Rydberg blockade on a line of 28, at detuning Δ = 2

28 atoms are numbered along a line, and atoms up to three places apart are blockaded. No such pair may be doubly excited. In units of half the Rabi frequency, H = −Σ σˣᵢ − Δk on the allowed configurations, where k counts excited atoms and Δ = 2. Bound the lowest energy E₀.

Bounds, including those on Hψ/ψ, ⟨k⟩ and the cliques' levels, are rounded outwards (lower ones down, upper ones up). Widths come from the printed bounds.

Keeping the blockade only inside the cliques {1,2,3,4}, {5,6,7,8}, {9,10,11,12}, {13,14,15,16}, {17,18,19,20}, {21,22,23,24}, {25,26,27,28} enlarges the space, which can only lower the energy. Each clique is then a superatom whose drive grows as √size, with lowest level −(2 + √(4 + 4×4))/2 > −3.237, so E₀ ≥ −7×3.237 = −22.659.

Off-diagonal elements are ≤ 0, so E₀ ≥ min Hψ/ψ for any ψ > 0 (Barta). The N(k) configurations with k excitations leave at most F(k) atoms free to be excited. Take ψ = 0.81ᵏ. Then Hψ/ψ (last column) is lowest for an excited set that leaves the most free:
k | N | such a set | its free atoms | F | −k/0.81 − 2k − 0.81F ≥
0 | 1 | {} | {1…28} | 28 | −22.68
1 | 28 | {1} | {5…28} | 24 | −22.68
2 | 300 | {1,5} | {9…28} | 20 | −22.67
3 | 1540 | {1,5,9} | {13…28} | 16 | −22.67
4 | 3876 | {1,5,9,13} | {17…28} | 12 | −22.66
5 | 4368 | {1,5,9,13,17} | {21…28} | 8 | −22.66
6 | 1716 | {1,5,9,13,17,21} | {25,26,27,28} | 4 | −22.65
7 | 120 | {1,5,9,13,17,21,25} | {} | 0 | −22.65
So this ψ gives E₀ ≥ −22.68. From above, ψ = 0.85ᵏ weights the rows by N×0.7225ᵏ ≈ 1, 20.2, 157, 581, 1056, 860, 244, 12.3. The unrounded weights give ⟨k⟩ ≥ 4.145, so E₀ ≤ −(2 + 2/0.85)⟨k⟩ ≤ −18.04.

Now let ψ be any function of k. Barta gives E₀ ≥ −22.66 if every ratio r(k) = ψ(k+1)/ψ(k) has F(k)r(k) ≤ 22.66 − 2k − k/r(k−1). Rounding each down:
  r(0) = 22.66/28 → 0.809
  r(1) = (22.66 − 2 − 1/0.809)/24 → 0.809
  r(2) = (22.66 − 4 − 2/0.809)/20 → 0.809
  r(3) = (22.66 − 6 − 3/0.809)/16 → 0.809
  r(4) = (22.66 − 8 − 4/0.809)/12 → 0.809
  r(5) = (22.66 − 10 − 5/0.809)/8 → 0.809
  r(6) = (22.66 − 12 − 6/0.809)/4 → 0.81
and finally 22.66 − 14 − 7/0.81 ≈ 0.018 ≥ 0. This is a tridiagonal eigenproblem with squared off-diagonals (k+1)F(k) = 28, 48, 60, 64, 60, 48, 28. Rayleigh's upper bound replaces F(k) by its mean (k+1)N(k+1)/N(k), giving 28, 2²×300/28 ≈ 42.9, 3²×1540/300 ≈ 46.2, 4²×3876/1540 ≈ 40.3, 5²×4368/3876 ≈ 28.2, 6²×1716/4368 ≈ 14.1, 7²×120/1716 ≈ 3.43.

Barta's and Rayleigh's bounds, each optimized separately, with parameters counted after symmetry and widths relative to the 5.0901 that driving provably gains below −14:
  ψ(k), from the two tridiagonal eigenvalues (7 parameters): [−22.6525, −18.1478], 88%
  a factor per excited atom (14 parameters): [−22.6525, −18.8031], 76%
  × a function of k (20 parameters, 0.1 s): [−21.8872, −18.8332], 60%
  × a factor per free atom (33 parameters, 0.3 s): [−19.9724, −19.0341], 18%
  × pair factors at distance 2 in the blockade graph (55 parameters, 3 s): [−19.4224, −19.0572], 7.2%
  eigenvector (all 11,949 configurations): [−19.0902, −19.0901]

Eigenvectors also give E₀ ≥ −17.8616 at Δ = 1.75 and −20.4028 at 2.25. By concavity in Δ, the ground state's ⟨k⟩ lies between 4(19.0901 − 17.8616) = 4.914 and 4(20.4028 − 19.0901) = 5.2508.